The hyperfine ground state of a copper complex with 10 nuclei

A spin 1/2, S₁, has H = Σ A S₁·I (model values, MHz) with 1 × ⁶³Cu (I = 3/2, A = 60), 4 × ¹⁴N (I = 1, A = 5), 4 × ¹H (I = 1/2, A = 1) and 1 × ¹H (I = 1/2, A = −10). Bound the lowest energy E₀.

Bounds are rounded outwards (lower ones down, upper ones up), term by term in the sums for δ. Errors come from the printed bounds.

E₀ is at least the sum of the minima of H's parts, and for spins a ≤ b a dot product lies between −a(b+1) and ab. Nucleus by nucleus, E₀ ≥ −60×(1/2)×(3/2 + 1) − 4×5×(1/2)×(1 + 1) − 4×1×(1/2)×(1/2 + 1) − 10×(1/2)×(1/2) = −100.5.

Call the groups' total spins S₂ to S₅. A star of bonds has no sign problem, so by Perron–Frobenius the ground state has each at its largest size, K = 3/2 for S₂, 4×1 = 4 for S₃, 4×1/2 = 2 for S₄ and 1/2 for S₅. Lieb–Mattis gives its total spin, S = |3/2 + 4 + 2 − 1/2 − 1/2| = 13/2. The collinear state gives E₀ ≤ −(1/2)×(60×3/2 + 5×4 + 1×2 + 10×1/2) = −58.5, and group by group E₀ ≥ −60×(1/2)×(3/2 + 1) − 5×(1/2)×(4 + 1) − 1×(1/2)×(2 + 1) − 10×(1/2)×(1/2) = −91.5.

Slice the couplings into nested layers, each with one coupling to a sum of spins S(…):
  55 S₁·S₂ ≥ −55×(1/2)×(3/2 + 1) = −68.75
  4 S₁·S(2,3) ≥ −4×(1/2)×(11/2 + 1) = −13
  S₁·S(2,3,4) ≥ −1×(1/2)×(15/2 + 1) = −4.25
  −10 S₁·S₅ ≥ −10×(1/2)×(1/2) = −2.5
So E₀ ≥ −88.5.

The negative couplings give at least −2.5, and the positive ones can be treated better. For spin 1/2 and A > 0 the ground state has every group up and the central spin down, mixed with single flip-flops. Its energy is −ΣAK/2 − δ, where the secular equation reads δ = Σ A²K/(2ΣAK + 2δ − A). Here 2ΣAK = 224 and A²K = 60²×3/2 = 5400, 5²×4 = 100, 1²×2 = 2. The right side falls with δ, so upper and lower bounds alternate, starting from half the largest A:
  δ ≤ 30 gives δ ≥ 5400/224 + 100/279 + 2/283 ≥ 24.1 + 0.35 + 0.007 = 24.457
  δ ≥ 24.457 gives δ ≤ 5400/212.914 + 100/267.914 + 2/271.914 ≤ 25.37 + 0.38 + 0.008 = 25.758
  δ ≤ 25.758 gives δ ≥ 5400/215.516 + 100/270.516 + 2/274.516 ≥ 25.056 + 0.369 + 0.007 = 25.432
  δ ≥ 25.432 gives δ ≤ 5400/214.864 + 100/269.864 + 2/273.864 ≤ 25.133 + 0.371 + 0.008 = 25.512
So E₀ ≥ −2.5 − (224/4 + 25.512) = −84.012.

From above, couple spins of sizes a and b to c (a ⊗ b → c), step by step. In a coupled state Sᵢ acts as gᵢS(X) (projection theorem), with g = 1 at first. Joining X to Y adds the energy G times the product S(X)·S(Y), where G = Σ A gᵢgⱼ over the bonds between them:
  S₁ with S₂, 1/2 ⊗ 3/2 → 1: product (2 − 0.75 − 3.75)/2 = −1.25, G = 60, energy −75; g scales by (0.75 − 1.25)/2 = −1/4 and 5/4.
  S(1,2) with S₃, 1 ⊗ 4 → 5: product (30 − 2 − 20)/2 = 4, G = 5×(−1/4) = −1.25, energy −5; g scales by (2 + 4)/30 = 1/5 and 4/5.
  S(1,2,3) with S₅, 5 ⊗ 1/2 → 9/2: product (24.75 − 30 − 0.75)/2 = −3, G = −10×(−1/20) = 0.5, energy −1.5; g scales by (30 − 3)/24.75 = 12/11 and −1/11.
  S(1,2,3,5) with S₄, 9/2 ⊗ 2 → 13/2: product (48.75 − 24.75 − 6)/2 = 9, G = 1×(−3/55) = −3/55, energy −27/55.
So E₀ ≤ −75 − 5 − 1.5 − 27/55 = −9019/110, with S = 13/2.

Diagonalizing 13 states certifies −83.557 ≤ E₀ ≤ −83.556 MHz. Measured from the upper end, and relative to the 25.056 that it gains below the collinear state, the errors are 68% for nuclei, 32% for groups, 20% for layers, 1.8% for δ and 6.2% for the coupled state. At total Sᶻ = 13/2, ⟨Sᶻ⟩ ≈ −0.299 for S₁, 1.236 for S₂, 3.964 for S₃, 1.999 for S₄ and −0.400 for S₅.